Choosing operators to bound an ionization energy: 3 electrons in 3 orbitals of the pentadienyl radical with the three bonds at C5 each 40° out of plane

The pentadienyl radical (C₅H₇, SMILES C=C[CH]C=C, with its heavy atoms numbered from the left), with the three bonds at C5 each 40° out of plane. Bond lengths in Å: C3–C4 1.40; C4–C5 1.35. We keep 3 electrons in 3 localized ROHF/6-31G orbitals of the doublet, and freeze the other 34. Filled in the mean field: 1 = π(C3–C4–C5). Half filled: 2 = p(C3) − sp(C5). Empty: 3 = π*(C3–C4).

Let a_p and b_p remove an up and a down electron from orbital p, and E_pq = a_p†a_q + b_p†b_q. Then H = Σ h_pq E_pq + ½ Σ (pq|rs) (E_pq E_rs − δ_qr E_ps) is defined by these rounded integrals, with h_pq = h_qp and (pq|rs) = (qp|rs) = (rs|pq). Any others are set to zero. That can drop small repulsion integrals. With that and the rounding, this H is only a model of the active space. Energies are in millihartree.
h11 = −1110, h22 = −929, h33 = −730, h12 = 62, h13 = 58, h23 = −1
(11|11) = 403, (11|22) = 303, (11|33) = 419, (22|22) = 469, (22|33) = 296, (33|33) = 468
(12|12) = 72, (13|13) = 108, (23|23) = 50
(11|12) = 29, (11|13) = −38, (11|23) = 9, (22|12) = −90, (22|13) = 6, (22|23) = −68, (33|12) = 47, (33|13) = −35, (33|23) = 23
(12|13) = 16, (12|23) = 53, (13|23) = 37

Let E₁ be the lowest energy of this finite-basis H for 3 electrons with total spin 1/2 (sector 1), and E₂ that for 2 electrons with total spin 0 (sector 2), in the same orbitals. To bound E₂ − E₁ we need both energies from both sides. ⟨H⟩ is linear in the moments γ_pq = ⟨E_pq⟩ and Γ(pq|rs) = ⟨E_pq E_rs⟩ − δ_qr γ_ps, the spin-free one- and two-electron reduced density matrices (RDMs). As H is real, we can take the state to be real, with γ_pq = γ_qp and Γ(pq|rs) = Γ(rs|pq) = Γ(qp|sr). Minimizing ⟨H⟩ over all values of the moments that meet a chosen set of necessary conditions is a semidefinite program, and gives a lower bound (the variational 2-RDM method, or bootstrap).

Our operators are the excitations E_pq, the triplet excitations M_pq = √6 b_p†a_q, the singlet pairs S_pq = b_q a_p + b_p a_q, the triplet pairs T_pq = √6 a_q a_p, the hole pairs S† and T†, and c_p = √2 a_p and c†. The square roots only clear fractions. Averaging a state over all directions of its spin leaves γ and Γ unchanged, so we always do so, for trial states too. Then γ and Γ determine the averages of our operators' products. Normal ordering gives
⟨E_pq†E_rs⟩ = δ_pr γ_qs + Γ(qp|rs)
⟨S_pq†S_rs⟩ = Γ(pr|qs) + Γ(ps|qr)
For holes, add 2δ_pq w_rs + 2δ_rs w_pq − δ_ps w_rq − δ_rq w_ps to each Γ(pq|rs), where w = δ − γ.

The N-representability conditions that we impose are:
- Sum rules, two for the number of electrons and one for the total spin: in sector 1, Σ γ_pp = 3, Σ_r Γ(pq|rr) = 2γ_pq and Σ Γ(pq|qp) = 0, and in sector 2, Σ γ_pp = 2, Σ_r Γ(pq|rr) = γ_pq and Σ_r Γ(pr|rq) = γ_pq.
- Box bounds: 0 ≤ γ_pp ≤ 2, 0 ≤ Γ(pp|qq) ≤ 4, and any other γ is within ±1 and Γ within ±2.
- ⟨A†A⟩ ≥ 0 for each single operator A above.
- The square O†O has ⟨O†O⟩ ≥ 0 for every real combination O of the operators in a chosen basis, so that their moment matrix ⟨A†B⟩ is positive semidefinite. It has a block for each type of operator, and the constant 1 counts as type E. Complete blocks give the P (S, T), Q (S†, T†) and G (E, M) conditions. With only two electrons, as in sector 2, P alone would already be exact.

This H is small enough to diagonalize, so we do that first. To make a trial state for each sector, we take the main kets of its exact lowest state, and optimize and round their amplitudes. Each trial state, which we don't normalize, gives an upper bound. In its kets, pq creates the singlet pair a_p†b_q† + a_q†b_p†, pp creates a_p†b_p†, and a lone p creates a_p†.
ψ₁ = 100|11 2⟩ − 16|12 3⟩ − 14|33 2⟩ − 8|13 2⟩ + 7|11 3⟩ + 6|22 1⟩ + 5|33 1⟩ + 2|22 3⟩
Its energy is U₁ ≈ −2242.821, and its correlation energy, counted from its first ket, is 31. The orbitals hold 1.92, 1.00 and 0.08 electrons.

ψ₂ = 50|11⟩ − 20|12⟩ − 8|22⟩ − 4|33⟩ + 2|23⟩
Its energy is U₂ ≈ −1908.282, and its correlation energy, counted from the determinant of its most occupied natural orbitals, is 39. The orbitals hold 1.71, 0.28 and 0.01 electrons. We also solve each sector with complete blocks beforehand, and use those bounds and the exact energies to decide when to stop.

Each sector's gap is its U minus its lower bound, a gain is a rise of that bound, and the window on E₂ − E₁ is the sum of the two gaps. We use one basis for both sectors. We start with an empty basis. The bounds are then −4906 and −4429.

At each step we look for single operators or groups of up to three that would rule out either sector's minimizer, and shortlist them by cheap estimates that use the trial states. We try each candidate by solving both sectors again, and keep the one that narrows the window most per operator. Those that we show or work through are picked afterwards: the winner, the best for each sector alone, and a sample that favours the better ones. We give each with the lowest eigenvalue that its block would have at each sector's minimizer. It can gain only where that is negative. Choices are made before rounding, and ties or very near ties are broken arbitrarily. Gains, losses and computed bounds follow from the rounded gaps, so a very small gain or loss shows as zero. Moments, matrix entries, weights and other diagnostics are each rounded from unrounded values, so they can disagree in the last digits, or show as zero when small. Numbers are computed in floating point unless they are called proved. Proved bounds are rounded outwards, and their differences come from the printed numbers. By the minimizer we mean the optimal moments, taken near their analytic centre if they aren't unique.

The dual solution is a certificate: it writes ⟨H⟩ as the bound plus nonnegative terms, such as weighted squares. A term's slack is its value in ψ, so the slacks add up to the gap and show where the bound, or ψ, falls short. In a tight certificate, an operator's square can therefore have a large weight only if the operator nearly annihilates ψ. A certificate's split into squares isn't unique, so squares that we quote in different places can come from different splits.

Step 1. The gaps are 2663 and 2521. We try 17 candidates, and show 7.
Sector 2. Terms with most slack, taking at most one from each block: 238(2 − Γ(12|22)) has 454; 182(2 − Γ(22|23)) has 366.
The minimizer in sector 2 has Γ(12|22) = 2 (0.09 in ψ₂; coefficient −180 in ⟨H⟩, counting every term with this moment) and Γ(22|23) = 2 (−0.01 in ψ₂; coefficient −136 in ⟨H⟩). For A = S12†, B = S22† and C = S23†,
⟨A†A⟩ = 2 − γ11 − γ22 + Γ(11|22) + Γ(12|21) = 0
⟨A†B⟩ = −2γ12 + 2Γ(12|22) = 6, ⟨B†B⟩ = 4 − 4γ22 + 2Γ(22|22) = 4
⟨A†C⟩ = −γ13 + Γ(12|23) + Γ(13|22) = −3, ⟨B†C⟩ = −2γ23 + 2Γ(22|23) = 6, ⟨C†C⟩ = 2 − γ22 − γ33 + Γ(22|33) + Γ(23|32) = 2
So O = A − 0.9B + 0.8C has ⟨O†O⟩ = −20, against 1.8 in ψ₂.
add | eigenvalue in sector 1 | in sector 2 | gain in sector 1 | in sector 2
E12, E22 | −1.6 | −2.0 | 247 | 245
M13, M22, M23 | −13 | −14 | 982 | 1054
M21, M23 | −7.6 | −1.2 | 168 | 147
M22, M23 | −7.6 | −9.0 | 230 | 270
S12, S13, S23 | −7.7 | −8.0 | 683 | 836
S12†, S22† | −6.0 | −4.3 | 714 | 494
S12†, S22†, S23† | −11 | −8.1 | 1253 | 922
We keep S12†, S22† and S23†. To see why S12† and S23† go together, note that S12†|12 3⟩ = 2 S23†|11 2⟩ and S12†|13 2⟩ = −S23†|11 2⟩. In ψ₁, |12 3⟩, |13 2⟩ and |11 2⟩ have amplitudes −16, −8 and 100, so they cancel in S12† + 0.24 S23†. Its square averages to 0.011 in ψ₁, against 0.075 for S12† alone. The new certificate in sector 1 has S23† in the square of S22† − 0.97 S12† − 0.5 S23†, with weight 92, and its cross terms with S23† supply 88 of the coefficient 106 of Γ(12|23) in ⟨H⟩.

Step 2. The gaps are 1410 and 1599. We try 11 candidates, and show 9.
Sector 1. Terms with most slack: 106(2 + Γ(12|32)) has 211; 108(2 + Γ(13|13)) has 188.
Sector 2. Terms with most slack: 106(2 + Γ(12|32)) has 212; 108(2 + Γ(13|13)) has 203.
The minimizer in sector 2 has Γ(12|33) = −2 (0.00 in ψ₂; coefficient 94 in ⟨H⟩), Γ(13|32) = −2 (0.00 in ψ₂; coefficient 74 in ⟨H⟩), Γ(11|33) = 0, Γ(13|31) = 0, Γ(22|33) = 0 and Γ(23|32) = 0. For O = S13 + S23,
⟨O†O⟩ = [Γ(11|33) + Γ(13|31)] + [Γ(22|33) + Γ(23|32)] + 2[Γ(12|33) + Γ(13|32)] = 0.00 + 0.00 − 8.00 = −8.00, against less than 0.01 in ψ₂.
add | eigenvalue 1 | eigenvalue 2 | gain 1 | gain 2
E12, E22, E23 | −2.3 | −4.2 | 299 | 476
E21, E23, E32 | −4.1 | −3.1 | 260 | 344
E22, E23 | −1.7 | −2.9 | 94 | 196
M12, M21, M23 | −9.2 | −8.4 | 391 | 393
S13, S23 | −4.0 | −4.0 | 146 | 220
S11† | −6.6 | −4.2 | 278 | 260
S11†, S13†, S33† | −11 | −8.4 | 1121 | 1114
S13† | −4.8 | −6.7 | 348 | 428
S33† | −5.2 | −2.9 | 257 | 122
We keep S13†, which puts a singlet pair into π(C3–C4–C5) and π*(C3–C4).

Step 3. The gaps are 1062 and 1171. We try 9 candidates, and show 4.
Sector 2. Terms with most slack: 108(2 + Γ(13|13)) has 203; 74(2 + Γ(13|23)) has 151.
Sector 2. The off-diagonal moments that lower the minimizer's energy most, relative to ψ₂, are Γ(22|23) = 2 (−0.01 in ψ₂; coefficient −136 in ⟨H⟩), Γ(12|22) = 1.49 (0.09 in ψ₂; coefficient −180 in ⟨H⟩) and Γ(13|13) = −2 (−0.12 in ψ₂; coefficient 108 in ⟨H⟩).
The minimizer in sector 1 has Γ(12|12) = −2 (0.00 in ψ₁; coefficient 72 in ⟨H⟩), Γ(23|23) = −2 (0.01 in ψ₁; coefficient 50 in ⟨H⟩), Γ(13|13) = −2 (−0.26 in ψ₁; coefficient 108 in ⟨H⟩), γ11 = 1.99, γ22 = 0.95, γ33 = 0.06, Γ(11|11) = 1.98, Γ(22|22) = 0 and Γ(33|33) = 0. For O = S11† + S22† + 0.7 S33†,
⟨O†O⟩ = [4 − 4γ11 + 2Γ(11|11)] + [4 − 4γ22 + 2Γ(22|22)] + 0.49[4 − 4γ33 + 2Γ(33|33)] + 4Γ(12|12) + 2.8Γ(13|13) + 2.8Γ(23|23) = 0.00 + 0.20 + 1.84 − 8.00 − 5.60 − 5.60 = −17.16, against 1.2 in ψ₁.
add | eigenvalue 1 | eigenvalue 2 | gain 1 | gain 2
S22, S23 | −2.4 | −4.0 | 75 | 233
S11† | −5.5 | −6.6 | 235 | 202
S11†, S33† | −10 | −10 | 773 | 686
S33† | −5.5 | −4.5 | 309 | 218
We keep S11† and S33†.

Step 4. The gaps are 288.9 and 485. We try 18 candidates, and show 8.
The minimizer in sector 1 has γ23 = 1 (0.09 in ψ₁; coefficient −2 in ⟨H⟩), Γ(12|31) = 0.30 (−0.08 in ψ₁; coefficient 32 in ⟨H⟩), γ22 = 0.95, γ33 = 0.09, Γ(12|21) = −0.91 and Γ(13|31) = −0.04. For O = E12 − E13,
⟨O†O⟩ = [γ22 + Γ(12|21)] + [γ33 + Γ(13|31)] − 2[γ23 + Γ(12|31)] = 0.04 + 0.05 − 2.60 = −2.51, against 0.09 in ψ₁.
add | eigenvalue 1 | eigenvalue 2 | gain 1 | gain 2
E12, E13 | −1.3 | −0.081 | 36.9 | 4
E22, E23 | −1.8 | −1.5 | 61.2 | 151
M22, M32 | −1.0 | −3.0 | 14.9 | 125
M22, M32, M33 | −2.6 | −4.8 | 47.0 | 149
M23, M32 | −0.42 | −4.3 | 13.6 | 169
S22, S23 | −2.5 | −2.7 | 72.4 | 199
c1†, c2† | −0.57 | 0.32 | 56.4 | 0
c1†, c2†, c3† | −1.2 | 0.0021 | 133.6 | 0
We keep S22 and S23. The new certificate in sector 2 has S22 in the square of S23 − 0.4 S22, with weight 101.

Step 5. The gaps are 216.5 and 285.6. We try 12 candidates, and show 5.
Sector 1. Terms with most slack: 76(1 + γ13) has 76; 76(1 + γ12) has 70; the square of S23† + 0.9 S13† + 0.85 S12† + 0.46 S33† + … with weight 35 has 40.
Sector 2. Slack in each block or other part of the certificate, leaving out any that rounds to zero: box bounds 1, single operators 1, S 3, S† 281.
Sector 2. Terms with most slack: the square of S22† + 0.96 S33† + 0.6 S11† + 0.46 S12† + … with weight 21 has 151.
Sector 2. Off the diagonal, the energy is lowered most by Γ(23|23) = −1.45 (0.02 in ψ₂; coefficient 50 in ⟨H⟩), Γ(13|23) = −0.90 (0.05 in ψ₂; coefficient 74 in ⟨H⟩) and Γ(12|32) = −0.47 (0.00 in ψ₂; coefficient 106 in ⟨H⟩).
The minimizer in sector 2 has Γ(12|32) = −0.47 (0.00 in ψ₂; coefficient 106 in ⟨H⟩), Γ(11|33) = 0, Γ(13|31) = 0 and Γ(22|22) = 0.04. For O = S13 + S22,
⟨O†O⟩ = [Γ(11|33) + Γ(13|31)] + 2Γ(22|22) + 4Γ(12|32) = 0.00 + 0.08 − 1.88 = −1.80, against 0.08 in ψ₂.
add | eigenvalue 1 | eigenvalue 2 | gain 1 | gain 2
E13, E23, E32 | −1.2 | −1.7 | 86.4 | 111.6
S11 | −0.022 | −0.071 | 1.8 | 4.8
S12 | −1.7 | −0.47 | 101.7 | 49.6
S13 | −1.2 | −1.1 | 84.4 | 135.8
T12†, T23† | −2.5 | −0.12 | 62.3 | 4.3
We keep S13, which takes a singlet pair from π(C3–C4–C5) and π*(C3–C4). Since S13 takes an electron from the nearly empty π*(C3–C4), it nearly annihilates ψ₂, and its square averages to about 0 there. The new certificate in sector 2 has S13 in the square of S13 + 0.25 S22 + 0.17 S23, with weight 201, and its cross terms with S13 supply 70 of the coefficient 94 of Γ(12|33) in ⟨H⟩.

Step 6. The gaps are 132.1 and 149.8. We try 11 candidates, and show 9.
Sector 1. Slack by part: box bounds 76, single operators 11, S 1, S† 44.
Sector 1. Terms with most slack: 76(1 + γ13) has 76; the square of S12† + 0.89 S23† + 0.54 S33† + 0.3 S22† + … with weight 33 has 35.
Sector 2. Slack by part: box bounds 1, single operators 1, S 4, S† 144.
The minimizer in sector 2 has Γ(23|23) = −1.33 (0.02 in ψ₂; coefficient 50 in ⟨H⟩), Γ(22|22) = 0.02 and Γ(33|33) = 0. For O = S22 + S33,
⟨O†O⟩ = 2Γ(22|22) + 2Γ(33|33) + 4Γ(23|23) = 0.04 + 0.00 − 5.32 = −5.28, against 0.17 in ψ₂.
add | eigenvalue 1 | eigenvalue 2 | gain 1 | gain 2
1, E13 | −0.62 | −0.014 | 59.3 | 0.4
E13, E32 | 0.0011 | −0.62 | 0.0 | 36.9
E31, E33 | −1.2 | 0.0063 | 58.5 | 0.0
M13, M23, M32 | −0.26 | −4.2 | 3.9 | 45.4
M23, M33 | −3.3 | −0.29 | 26.4 | 2.4
S11 | −0.84 | −0.094 | 58.7 | 4.7
S12 | −0.63 | −0.40 | 57.8 | 23.0
S33 | −3.0 | −2.7 | 103.3 | 85.1
T12†, T23† | −2.8 | −0.021 | 68.5 | 0.2
We keep S33, which takes a singlet pair from π*(C3–C4). Since S33 takes an electron from the nearly empty π*(C3–C4), it nearly annihilates ψ₁, and its square averages to only 0.083 there. The new certificate in sector 1 has S33 in the square of S33 + 0.84 S13 + 0.72 S22 + 0.33 S23, with weight 23, and its cross terms with S33 supply 30 of the coefficient 46 of Γ(23|33) in ⟨H⟩.

Step 7. The gaps are 28.78 and 64.7. We try 10 candidates, and show 6.
Sector 1. Terms with most slack: the square of S13† − 0.93 S11† − 0.92 S12† − 0.46 S33† + … with weight 46 has 15; the square of E23 with weight 59 has 5; the square of T12† with weight 42 has 3.4.
Sector 2. Terms with most slack: the square of S11† + 0.7 S12† + 0.44 S33† − 0.44 S13† + … with weight 61 has 44.
The minimizer in sector 2 has Γ(11|13) = −0.48 (0.00 in ψ₂; coefficient −76 in ⟨H⟩), Γ(11|23) = −0.49 (0.00 in ψ₂; coefficient 18 in ⟨H⟩), Γ(12|31) = −0.49 (0.00 in ψ₂; coefficient 32 in ⟨H⟩), Γ(11|11) = 0.86, Γ(11|12) = −0.46, Γ(11|22) = 0.34, Γ(11|33) = 0.06, Γ(12|21) = 0.34 and Γ(13|31) = 0.06. For O = S13 + 0.8 S12 + 0.6 S11,
⟨O†O⟩ = [Γ(11|33) + Γ(13|31)] + 0.64[Γ(11|22) + Γ(12|21)] + 0.72Γ(11|11) + 1.6[Γ(11|23) + Γ(12|31)] + 2.4Γ(11|13) + 1.92Γ(11|12) = 0.12 + 0.44 + 0.62 − 1.57 − 1.15 − 0.88 = −2.42, against 0.23 in ψ₂.
add | eigenvalue 1 | eigenvalue 2 | gain 1 | gain 2
E21, E23 | −0.25 | −0.091 | 11.23 | 0.5
M13, M22, M31 | −0.23 | 0.055 | 10.12 | 0.0
M21, M22, M23 | 0.13 | −1.8 | 0.00 | 15.7
M22, M23 | 0.13 | −0.94 | 0.00 | 10.4
S11, S12 | −0.41 | −1.7 | 26.02 | 64.6
T12†, T23† | −0.23 | −0.27 | 7.05 | 0.5
We keep S11 and S12. The operator S11 + 3.2 S12 takes an electron from the combination of orbitals φ1 + 3.2φ2 (where φ_p is orbital p), which holds only 0.12 electrons. So its square averages to only 0.23 in ψ₂, against 3.0 for S11 alone. The new certificate in sector 2 has S11 in the square of S12 + 0.59 S33 + 0.5 S11 + 0.4 S22 + …, with weight 91, and its cross terms with S11 supply all of the coefficient 72 of Γ(12|12) in ⟨H⟩.

Step 8. The gaps are 2.761 and 0.098. We try 3 candidates.
Sector 1. Slack by part: S 1.32, S† 1.44.
Sector 1. Terms with most slack: the square of S12† + 0.45 S11† + 0.24 S23† + 0.16 S13† + … with weight 93 has 1.1; the square of S23 − 0.26 S22 + 0.18 S12 − 0.15 S33 + … with weight 106 has 0.9.
The minimizer in sector 1 has Γ(12|21) = −0.947 (−0.921 in ψ₁; coefficient 72 in ⟨H⟩). For A = E12, B = E32 and C = E22,
⟨A†A⟩ = γ22 + Γ(12|21) = 0.05056
⟨A†B⟩ = Γ(12|23) = −0.2177, ⟨B†B⟩ = γ22 + Γ(23|32) = 0.973
⟨A†C⟩ = Γ(12|22) = −0.0497, ⟨B†C⟩ = Γ(22|23) = 0.011, ⟨C†C⟩ = γ22 + Γ(22|22) = 1.00
So O = A + 0.22B + 0.05C has ⟨O†O⟩ = −0.00036, against 0.0083 in ψ₁.
add | eigenvalue 1 | eigenvalue 2 | gain 1 | gain 2
E11, E12, E32 | −0.00026 | 0.12 | 0.029 | 0.000
E12, E22, E32 | −0.00038 | 0.27 | 0.042 | 0.000
M13, M22, M31 | −0.010 | 0.0045 | 0.158 | 0.000
We keep M13, M22 and M31. Note that M13|33 2⟩ = −M31|11 2⟩. These kets have amplitudes −14 and 100 in ψ₁, so they cancel in M13 − 0.14 M31. Its square averages to 0.082 in ψ₁, against 0.19 for M13 alone. The new certificate in sector 1 has M31 in the square of M13 − 0.16 M31 − 0.13 M22, with weight 31, and its cross terms with M31 supply 30 of the coefficient 108 of Γ(13|13) in ⟨H⟩.

Step 9. The gaps are 2.603 and 0.098. We try 8 candidates.
The minimizer in sector 1 has Γ(12|21) = −0.941 (−0.921 in ψ₁; coefficient 72 in ⟨H⟩). For A = E12, B = E32 and C = E11,
⟨A†A⟩ = γ22 + Γ(12|21) = 0.05701
⟨A†B⟩ = Γ(12|23) = −0.23197, ⟨B†B⟩ = γ22 + Γ(23|32) = 0.9784
⟨A†C⟩ = γ12 + Γ(11|12) = −0.1260, ⟨B†C⟩ = Γ(11|23) = 0.138, ⟨C†C⟩ = γ11 + Γ(11|11) = 3.81
So O = A + 0.23B + 0.025C has ⟨O†O⟩ = −0.00027, against 0.0072 in ψ₁.
add | eigenvalue 1 | eigenvalue 2 | gain 1 | gain 2
E11, E12, E32 | −0.00027 | 0.12 | 0.024 | 0.000
E12, E22, E32 | −0.00042 | 0.27 | 0.036 | 0.000
M11 | −0.00020 | 0 | 0.006 | 0.000
M12 | −0.0041 | 0 | 0.142 | 0.000
M21 | −0.00045 | 0 | 0.011 | 0.000
M23 | −0.00083 | 0 | 0.025 | 0.000
M32 | −0.014 | 0 | 0.869 | 0.000
M33 | −0.0046 | 0 | 0.222 | 0.000
We keep M32, which moves an electron from p(C3) − sp(C5) to π*(C3–C4) and flips its spin. The new certificate in sector 1 has M32 in the square of M13 − 0.16 M22 − 0.15 M31 − 0.05 M32, with weight 96, and its cross terms with M32 supply 29 of the coefficient 74 of Γ(13|23) in ⟨H⟩.

With 16 operators added, the gaps are 1.734 and 0.098. We stop here, because little is left to gain in this way. Complete blocks would leave 1.565 and 0.098.

The sum-of-squares certificate for the conditions that we chose, rounded to rational numbers and verified in exact arithmetic, proves E₁ ≥ −2244.555. These are some of its main squares:
weight | operator | slack
96 | M13 − 0.16 M22 − 0.15 M31 − 0.05 M32 | 0.98
86 | S12† − 0.59 S22† + 0.17 S23† + 0.09 S11† + … | 0.17
54 | S23 − 0.56 S22 + 0.26 S33 + 0.22 S12 + … | 0.29
21 | S22 + 0.9 S33 + 0.23 S12 + 0.16 S11 | 0.05
Note that M13|12 3⟩ = −M22|11 2⟩. These kets have amplitudes −16 and 100 in ψ₁, so they cancel in M13 − 0.16 M22. Its square averages to 0.10 in ψ₁, against 0.19 for M13 alone.

The sum-of-squares certificate for the conditions that we chose, rounded to rational numbers and verified in exact arithmetic, proves E₂ ≥ −1908.380. These are some of its main squares:
weight | operator | slack
208 | S23 + 0.24 S12 − 0.2 S22 + 0.04 S33 + … | 0.001
158 | S33 + 0.15 S11 + 0.15 S12 + 0.08 S22 | 0.002
117 | S22 + 0.14 S11 − 0.06 S12 | 0.002
47 | M13 + 0.11 M32 − 0.09 M22 − 0.04 M31 | 0.001
Note that S23|23⟩ = S12|12⟩. These kets have amplitudes 2 and −20 in ψ₂, so they cancel in S23 + 0.1 S12. Its square averages to 0 in ψ₂, against 0.0047 for S23 alone.

With the trial states, we have proved −2244.555 ≤ E₁ ≤ −2242.820 and −1908.380 ≤ E₂ ≤ −1908.282, and so 334.440 ≤ E₂ − E₁ ≤ 336.273. In particular, sector 1 is the lower. This holds for this rounded H, and is not a bound for the real molecule. Our earlier diagonalization gave E₂ − E₁ ≈ 334.477.